Boundary terms in a cluster bound for the spinless t–V model on a two-dimensional net with hexagons and five sites per cell at n = 2/5

Spinless fermions move on an infinite two-dimensional lattice with sites A, B, C, D and E in each cell. Each cell's bonds, with the far end's cell offset in brackets, are of four types:
  α: A–E, A–E(1,1)
  β: B–C, C–D
  γ: B–E, D–E(1,1)
  δ: A–E(1,0)
Coordination numbers are 3 for A, 2 for B, C and D, and 5 for E.

  H = Σ_bonds [−t T_ij + V n_i n_j],

with T_ij = c†_i c_j + h.c. and n_i = c†_i c_i. Here t = 1 and V = 3. There are n = 2/5 fermions per site, or 2 per cell, and e is the ground-state energy per site.

Take the cluster A00 B00 C00 D00 E00 A01 B11 C11 E11, with sites numbered 1 to 9 in that order. Sites are named by position, so B10 is site B of cell (1,0). Which equalities between the means of equivalent operators raise its lower bound on e most, starting from equal weights?

Bounds are rounded outwards (lower ones down, upper ones up). Gaps and percentages come from the printed numbers.

Averaging a ground state over the lattice's symmetries keeps its energy and gives equivalent terms equal means. The equivalent sites are B ~ D. So if a cluster operator h has the same total coefficient, for each type of term, as one cell of H − μ Σ n_i, then 5e − 2μ = ⟨h⟩, which is at least the lowest level λ of h over all sectors of particle number. Each bound has its own best μ, and a cluster's means refer to a mixture of the lowest states of h with the right density. The cluster has the bonds α 15 19, β 23 34 78, γ 25 49 79, δ 69. Equal weights give
  h = −(T_15 + T_19 + T_69) − (2/3)(T_23 + T_25 + T_34 + T_49 + T_78 + T_79) + 3(n_1 n_5 + n_1 n_9 + n_6 n_9) + 2(n_2 n_3 + n_2 n_5 + n_3 n_4 + n_4 n_9 + n_7 n_8 + n_7 n_9) − μ[0.5(n_1 + n_3 + n_5 + n_6 + n_8 + n_9) + (2/3)(n_2 + n_4 + n_7)],
and e ≥ −0.6275 at μ ≈ −0.18. The largest sector has 126 states. Some of the means that should agree are (uncertified)
  T_15 0.778, T_19 0.305;
  n_1 n_5 0.008, n_1 n_9 0.030;
  T_23 0.532, T_34 0.747, T_78 0.905;
  T_25 0.317, T_49 0.116, T_79 0.181;
  n_1 0.397, n_6 0.598;
  n_2 0.196, n_4 0.279, n_7 0.371;
  n_3 0.579, n_8 0.600;
  n_5 0.464, n_9 0.233.

Upper bounds come from trial states. Uncorrelated sites, filled at random, have energy 0.672. A Hartree–Fock state with about equal densities on equivalent sites gives e ≤ −0.3737. Separate strips holding 13/14 of the bonds, in matrix-product states of bond dimension 120, give e ≤ −0.3719. A gap is the distance from a lower bound to −0.3737, relative to the energy 0.672 + 0.3737 = 1.0457 gained over the uncorrelated sites.

If operators F and G are equivalent in the lattice, a multiple of F − G may be added to h, and the best one forces ⟨F⟩ = ⟨G⟩. For the five types of operator whose means disagree most, among simple ones on up to three orbitals, imposing just the most violated relation gives
  T_15 − T_19, with mean 0.473: e ≥ −0.6060;
  T_78 − T_23, with mean 0.373: e ≥ −0.6086;
  n_3 T_15 − n_3 T_19, with mean 0.293: e ≥ −0.6095;
  T_12 − T_14, with mean 0.250: e ≥ −0.6202;
  n_5 T_34 − n_9 T_23, with mean 0.239: e ≥ −0.6183.
Each step below makes such trials and keeps the best, reoptimizing all coefficients. An arrow is a translation, and ~ another symmetry.
step | F | G | their sites | ⟨F⟩, ⟨G⟩ before | both after | lower bound | its rise as a share of the starting gap
1 | T_15 | T_19 | A00 E00 ~ A00 E11 | 0.778, 0.305 | 0.486 | −0.6060 | 8.5%
2 | T_78 | T_23 | B11 C11 → B00 C00 | 0.913, 0.562 | 0.717 | −0.5871 | 7.4%
3 | n_8 | n_3 | C11 → C00 | 0.812, 0.487 | 0.538 | −0.5743 | 5.0%
4 | n_6 n_7 | n_4 n_6 | A01 B11 ~ D00 A01 | 0.338, 0.084 | 0.151 | −0.5614 | 5.1%
5 | T_25 | T_49 | B00 E00 ~ D00 E11 | 0.424, 0.191 | 0.249 | −0.5564 | 2.0%
6 | T_78 | T_34 | B11 C11 ~ C00 D00 | 0.783, 0.468 | 0.643 | −0.5470 | 3.7%
7 | n_3 T_46 | n_8 T_67 | C00 D00 A01 ~ C11 A01 B11 | 0.134, 0.074 | 0.104 | −0.5456 | 0.6%
8 | T_48 | T_37 | D00 C11 ~ C00 B11 | 0.081, −0.019 | 0.009 | −0.5451 | 0.2%
9 | n_7 | n_4 | B11 ~ D00 | 0.362, 0.318 | 0.331 | −0.5444 | 0.3%
10 | T_89 | T_35 | C11 E11 → C00 E00 | 0.034, −0.008 | 0.015 | −0.5441 | 0.1%
11 | n_4 T_69 | n_7 T_69 | D00 A01 E11 ~ B11 A01 E11 | 0.135, 0.106 | 0.127 | −0.5432 | 0.4%
12 | n_4 T_19 | n_2 T_15 | D00 A00 E11 ~ B00 A00 E00 | 0.150, 0.121 | 0.139 | −0.5427 | 0.2%
13 | n_1 T_39 | n_1 T_35 | A00 C00 E11 ~ A00 C00 E00 | 0.039, 0.022 | 0.031 | −0.5423 | 0.2%
14 | n_3 n_4 | n_7 n_8 | C00 D00 ~ B11 C11 | 0.035, 0.017 | 0.025 | −0.5392 | 1.2%
15 | n_8 T_79 | n_3 T_49 | C11 B11 E11 ~ C00 D00 E11 | 0.143, 0.118 | 0.127 | −0.5387 | 0.2%

At step 4 the largest mismatch, 0.299 between T_78 and T_34, would have gained 0.0077, against 0.0129 for the one kept. Steps 4, 7, 8, 10, 11, 12, 13 and 15 bring in operators that h did not contain. Rounded to three decimals, the final certificate, at μ = 1.343, adds to h
  0.728(T_15 − T_19) + 0.354(T_78 − T_23) + 0.602(n_8 − n_3) + 0.397(n_6 n_7 − n_4 n_6) + 0.41(T_25 − T_49) + 0.283(T_78 − T_34) − 0.022(n_3 T_46 − n_8 T_67) + 0.04(T_48 − T_37) + 0.277(n_7 − n_4) + 0.049(T_89 − T_35) + 0.256(n_4 T_69 − n_7 T_69) + 0.173(n_4 T_19 − n_2 T_15) + 0.212(n_1 T_39 − n_1 T_35) + 1.819(n_3 n_4 − n_7 n_8) + 0.182(n_8 T_79 − n_3 T_49).
With 0, 1, 2, … fermions the lowest levels are about 0.00, −3.23, −5.354, −5.380, −5.379, −5.379, −5.23, −1.21, 4.02, 14.28. The proved minimum gives e ≥ [−5.3797 + 1.343 × 2]/5 ≥ −0.5388. A separate certificate, not shown, has less rounded coefficients, and its own minimum over all particle numbers gives −0.5387.

Optimizing the weights of H's terms imposes 15 relations and gives −0.5406. Whole families add to that:
family | more relations | lower bound | share of that gap closed
+ n_k T_ij | 56 | −0.5344 | 3.7%
+ n_k n_i n_j | 16 | −0.5366 | 2.4%
+ n_i n_j | 7 | −0.5381 | 1.5%
+ T_ij | 7 | −0.5390 | 1.0%
+ the families on up to two orbitals together | 14 | −0.5375 | 1.9%
+ the families on up to three orbitals together | 86 | −0.5329 | 4.6%
The single families' largest mismatches at the optimized weights are n_7 T_36 −0.019 against n_4 T_68 −0.070; n_3 n_6 n_7 0.096 against n_4 n_6 n_8 0.050; n_3 n_6 0.220 against n_6 n_8 0.171; T_48 0.078 against T_37 −0.030.
The last row took 5 s from a warm start, and the 15 chosen relations reach 94% of its gain over their starting point.

The gap 0.1592 of the best bound splits among the terms of H by the difference of their uncertified means:
term | coefficient per site | mean in the bound | in the best trial state | part of the gap
T_ij on α bonds | −0.4 | 0.530 | 0.254 | 0.110
n_i n_j on α bonds | 1.2 | 0.026 | 0.040 | 0.017
T_ij on β bonds | −0.4 | 0.632 | 0.703 | −0.028
n_i n_j on β bonds | 1.2 | 0.027 | 0.006 | −0.025
T_ij on γ bonds | −0.4 | 0.236 | 0.080 | 0.062
n_i n_j on γ bonds | 1.2 | 0.046 | 0.014 | −0.038
T_ij on δ bonds | −0.2 | 0.537 | 0.266 | 0.054
n_i n_j on δ bonds | 0.6 | 0.026 | 0.038 | 0.007

Result: −0.5329 ≤ e ≤ −0.3737, a gap of 15%. The lower bound comes from adding the families on up to three orbitals together, by a separate certificate that is not shown.